Handy–Bessis bounds for a superconducting island with Josephson energy −20 cos 2φ + 3 cos 3φ

A superconducting island has H = 4n² + V in units of its charging energy e²/2C, with V = −20 cos 2φ + 3 cos 3φ. The phase φ has period 2π, and n = −i d/dφ counts Cooper pairs, with no cut-off. V has a local minimum of −23.0 at φ = π; a local minimum of −17.0 at φ = 0; local maxima of 20.5 at φ ≈ ±1.68. Bound the lowest level, E₀.

Bounds, including derived ones, are rounded outwards (lower ones down, upper ones up). Widths come from the printed numbers.

The lowest state has no node, so cₜ = ∫ψ cos tφ dφ are the moments of a positive measure. For a test function h, (H − E)h = R with
  R = −4h″ + (−20 cos 2φ + 3 cos 3φ − E)h.
At E = E₀, ∫Rψ dφ = 0. Taking h = cos tφ gives
  1.5cₜ₊₃ − 10cₜ₊₂ + [4t² − E]cₜ − 10cₜ₋₂ + 1.5cₜ₋₃ = 0
With c₀ = 1, in terms of E, c₁ and c₂,
  c₃ = (E + 20c₂)/3
  c₄ = (20E + 36c₁ + 6Ec₁ + 391c₂)/9
  c₅ = (180 + 400E + 693c₁ + 120Ec₁ + 7532c₂ + 18Ec₂)/27
  c₆ = (3519 + 7352E + 18E² + 14400c₁ + 2400Ec₁ + 137680c₂ + 720Ec₂)/81
  c₇ = (70380 + 124000E + 720E² + 246285c₁ + 41736Ec₁ + 108E²c₁ + 2304788c₂ + 21438Ec₂)/243

Their Toeplitz matrix must be positive. Where that fails, some h has R > 0, which the integral above forbids at E₀. At E = −15,
  h = 62 + 60 cos φ + 30 cos 2φ − cos 3φ
  h″ = −60 cos φ − 120 cos 2φ + 9 cos 3φ
  R = 628.5 + 595 cos φ − 220 cos 2φ − 465 cos 3φ − 210 cos 4φ + 55 cos 5φ − 1.5 cos 6φ
R is positive, with minimum 12 at φ = π. As h > 0 too, the local energy E + R/h exceeds E, and E₀ > −15 (Barta).
At E = −9.9,
  h = 234.3 − 285 cos φ + 210 cos 2φ − 80 cos 3φ + 35 cos 4φ − 10 cos 5φ + 3 cos 6φ − cos 7φ
  h″ = 285 cos φ − 840 cos 2φ + 720 cos 3φ − 560 cos 4φ + 250 cos 5φ − 108 cos 6φ + 49 cos 7φ
  R = 99.57 + 56 cos φ − 39.5 cos 2φ − 14.6 cos 3φ + 27.5 cos 4φ + 26 cos 5φ − 8.3 cos 6φ − 53.4 cos 7φ − 45 cos 8φ + 14.5 cos 9φ − 1.5 cos 10φ
R is positive, with minimum 2.7 at φ ≈ ±2.48. Also h > 0, so E₀ > −9.9.
At E = −9,
  h = 6.8 + 37 cos φ + 3 cos 2φ + 8 cos 3φ + cos 5φ
  h″ = −37 cos φ − 12 cos 2φ − 72 cos 3φ − 25 cos 5φ
  R = 43.2 + 35.5 cos φ − 4 cos 2φ + 0.4 cos 3φ + 25.5 cos 4φ + 33.5 cos 5φ + 12 cos 6φ − 10 cos 7φ + 1.5 cos 8φ
R is positive, with minimum 1.0 at φ ≈ ±2.74. Here h changes sign at φ ≈ ±1.79. Kept only where h < 0, so that hR < 0, the test function is a trial state of energy below E, so E₀ < −9.
At E = −9.73,
  h = −169.4 + 350 cos φ − 165 cos 2φ + 90 cos 3φ − 30 cos 4φ + 10 cos 5φ − 3 cos 6φ + cos 7φ
  h″ = −350 cos φ + 660 cos 2φ − 810 cos 3φ + 480 cos 4φ − 250 cos 5φ + 108 cos 6φ − 49 cos 7φ
  R = 136.738 + 113 cos φ − 17.45 cos 2φ + 3 cos 3φ − 5.4 cos 4φ − 60.2 cos 5φ − 26.19 cos 6φ + 60.73 cos 7φ + 45 cos 8φ − 14.5 cos 9φ + 1.5 cos 10φ
R is positive, with minimum 3.7 at φ ≈ ±2.84. Here h changes sign at φ ≈ ±1.24, so E₀ < −9.73.
The table has the best bounds found as more moments are used, each with an exactly checked h. Diagonalization guides the search for E. The interval's width is relative to the first excitation energy, E₁ − E₀ ≈ 2.58.

moments up to | largest parity block | E₀ | width | seconds
harmonic 4 | 3 | [−21.7, 20.3] | 16 | 0.03
harmonic 6 | 4 | [−13.7, −0.3] | 5.2 | 0.02
harmonic 8 | 5 | [−10.5, −9.1] | 0.54 | 0.03
harmonic 10 | 6 | [−9.88, −9.76] | 0.047 | 0.03
harmonic 12 | 7 | [−9.8228, −9.8159] | 0.0027 | 0.04
harmonic 14 | 8 | [−9.81951, −9.81922] | 1.1×10⁻⁴ | 0.04
harmonic 16 | 9 | [−9.8193686, −9.8193600] | 3.3×10⁻⁶ | 0.05
harmonic 20 | 11 | [−9.81936433, −9.81936432] | 3.9×10⁻⁹ | 0.09

E₀ is concave in the coefficient of cos 2φ in V, with slope ⟨cos 2φ⟩. The same method gives E₀ ≥ −10.3162261 at −20.7 and E₀ ≥ −9.3259807 at −19.3. The chords to E₀ ≤ −9.81936432 at −20 put ⟨cos 2φ⟩ in [0.7048, 0.7099], and diagonalization gives 0.7074.

Let E* be the lowest level for V = −20 cos 2φ + 1.5 cos 3φ. With test functions h,
  R = −4h″ + (−20 cos 2φ + 1.5 cos 3φ − E)h
  0.75cₜ₊₃ − 10cₜ₊₂ + [4t² − E]cₜ − 10cₜ₋₂ + 0.75cₜ₋₃ = 0
  c₃ = (2E + 40c₂)/3
  c₄ = (80E + 72c₁ + 12Ec₁ + 1591c₂)/9
  c₅ = (360 + 3200E + 2853c₁ + 480Ec₁ + 63064c₂ + 36Ec₂)/27
At E = −9.2,
  h = 377.6 − 425 cos φ + 330 cos 2φ − 110 cos 3φ + 50 cos 4φ − 12 cos 5φ + 4 cos 6φ − cos 7φ
  h″ = 425 cos φ − 1320 cos 2φ + 990 cos 3φ − 800 cos 4φ + 300 cos 5φ − 144 cos 6φ + 49 cos 7φ
  R = 91.42 + 25 cos φ − 63.75 cos 2φ − 32.6 cos 3φ + 0.5 cos 4φ + 47.1 cos 5φ + 30.3 cos 6φ − 47.7 cos 7φ − 49 cos 8φ + 13 cos 9φ − 0.75 cos 10φ
R is positive, with minimum 3.9 at φ = π. Also h > 0, so E* > −9.2.
At E = −9.07,
  h = −355 + 520 cos φ − 320 cos 2φ + 130 cos 3φ − 50 cos 4φ + 14 cos 5φ − 4 cos 6φ + cos 7φ
  h″ = −520 cos φ + 1280 cos 2φ − 1170 cos 3φ + 800 cos 4φ − 350 cos 5φ + 144 cos 6φ − 49 cos 7φ
  R = 77.65 + 18.9 cos φ − 21.9 cos 2φ − 16.4 cos 3φ − 22.75 cos 4φ − 23.02 cos 5φ − 14.78 cos 6φ + 27.57 cos 7φ + 50.5 cos 8φ − 13 cos 9φ + 0.75 cos 10φ
R is positive, with minimum 11 at φ ≈ ±2.80. Here h < 0, so the local energy E + R/h is below E, and E* < −9.07.
Moments up to harmonic 20 put E* in [−9.13683972, −9.13683971], and E* − E₀ in [0.68252460, 0.68252462].